Bazley's bounds for two charged anyons with statistics parameter 1/4 in a trap

Two anyons in a plane gain the phase exp(iπα), α = 1/4, on exchange, and their wavefunction vanishes at contact. They have H = ½(p₁² + p₂² + r₁² + r₂²) + V in oscillator units, with V = 2/r at distance r. E is the second level with relative angular momentum −2 + α and an unexcited centre of mass.

Bounds are rounded outwards (lower ones down, upper ones up). Gaps and other percentages come from the printed numbers.

Write the state as f(r) times the free r^(7/4) exp(−r²/4). On f, H = 15/4 + K + V, and means ⟨…⟩ have the weight r^(9/2) exp(−r²/2). Here Krᵏ = k rᵏ − k(k + 7/2) rᵏ⁻², so Kr² = −11 + 2r². ⟨Krᵏ⟩ = 0 and ⟨r⟩ = μ = √2 Γ(13/4)/Γ(11/4) ≈ 2.241535 give ⟨r⁻¹⟩ = (2/9)μ, ⟨r²⟩ = 11/2, ⟨r³⟩ = (13/2)μ, ⟨r⁴⟩ = 165/4 and ⟨r⁵⟩ = (221/4)μ.

K has eigenfunctions f₀ = 1 and f₁ = 1 − (2/11)r², at 0 and 2, and ⟨f₁²⟩ = ⟨1 − (4/11)r² + (4/121)r⁴⟩ = 1 − 2 + 15/11 = 4/11. If P projects on the first n, Schwarz's inequality gives Bazley's V ≥ P(PV⁻¹P)⁻¹P. K plus this smaller operator is an n × n matrix with all other levels untouched, so its levels are lower bounds. V⁻¹ = r/2 needs
⟨f₀|r|f₀⟩ = ⟨r⟩ = μ
⟨f₀|r|f₁⟩ = ⟨r − (2/11)r³⟩ = μ − (13/11)μ = −(2/11)μ
⟨f₁|r|f₁⟩ = ⟨r − (4/11)r³ + (4/121)r⁵⟩ = μ − (26/11)μ + (221/121)μ = (56/121)μ.
Normalized, V⁻¹ ≈ [[1.121, −0.3379], [−0.3379, 1.426]], which is inverted before rounding.
For n = 2, inverting and adding K gives [[0.9609, 0.2276], [0.2276, 2.7550]], with second eigenvalue 1.85795 + √(0.89705² + 0.2276²) ≈ 2.783 < 4, so E − 15/4 ≥ 2.783.

From above, ⟨1/r − (2/11)r⟩ = (2/9)μ − (2/11)μ = (4/99)μ and ⟨1/r − (4/11)r + (4/121)r³⟩ = (2/9)μ − (4/11)μ + (26/121)μ = (80/1089)μ give the Ritz matrix [[0.996, 0.300], [0.300, 2.906]], with second eigenvalue 1.951 + √(0.955² + 0.300²) ≈ 2.952. Here are the bounds on E − 15/4, with gaps relative to V's shift of this level, about 0.874.
n | lower | upper | gap
2 | 2.783 | 2.952 | 19%
3 | 2.845 | 2.883 | 4.3%
4 | 2.859 | 2.877 | 2.1%
8 | 2.8708 | 2.8740 | 0.37%
16 | 2.87304 | 2.87366 | 0.071%
32 | 2.87349 | 2.87362 | 0.015%
The last step divides the gap by 0.071/0.015 ≈ 4.7 ≈ 2^2.2, and 91% of the rest is the lower bound's, measured from the middle of the final enclosure. Even functions miss the cusp f′(0)/f(0) = 4/9. Inner projections and Rayleigh–Ritz on 6 powers of r, odd ones included (20 ms), give 2.8736089407 ≤ E − 15/4 ≤ 2.8736089433. Altogether 6.6236089407 ≤ E ≤ 6.6236089433.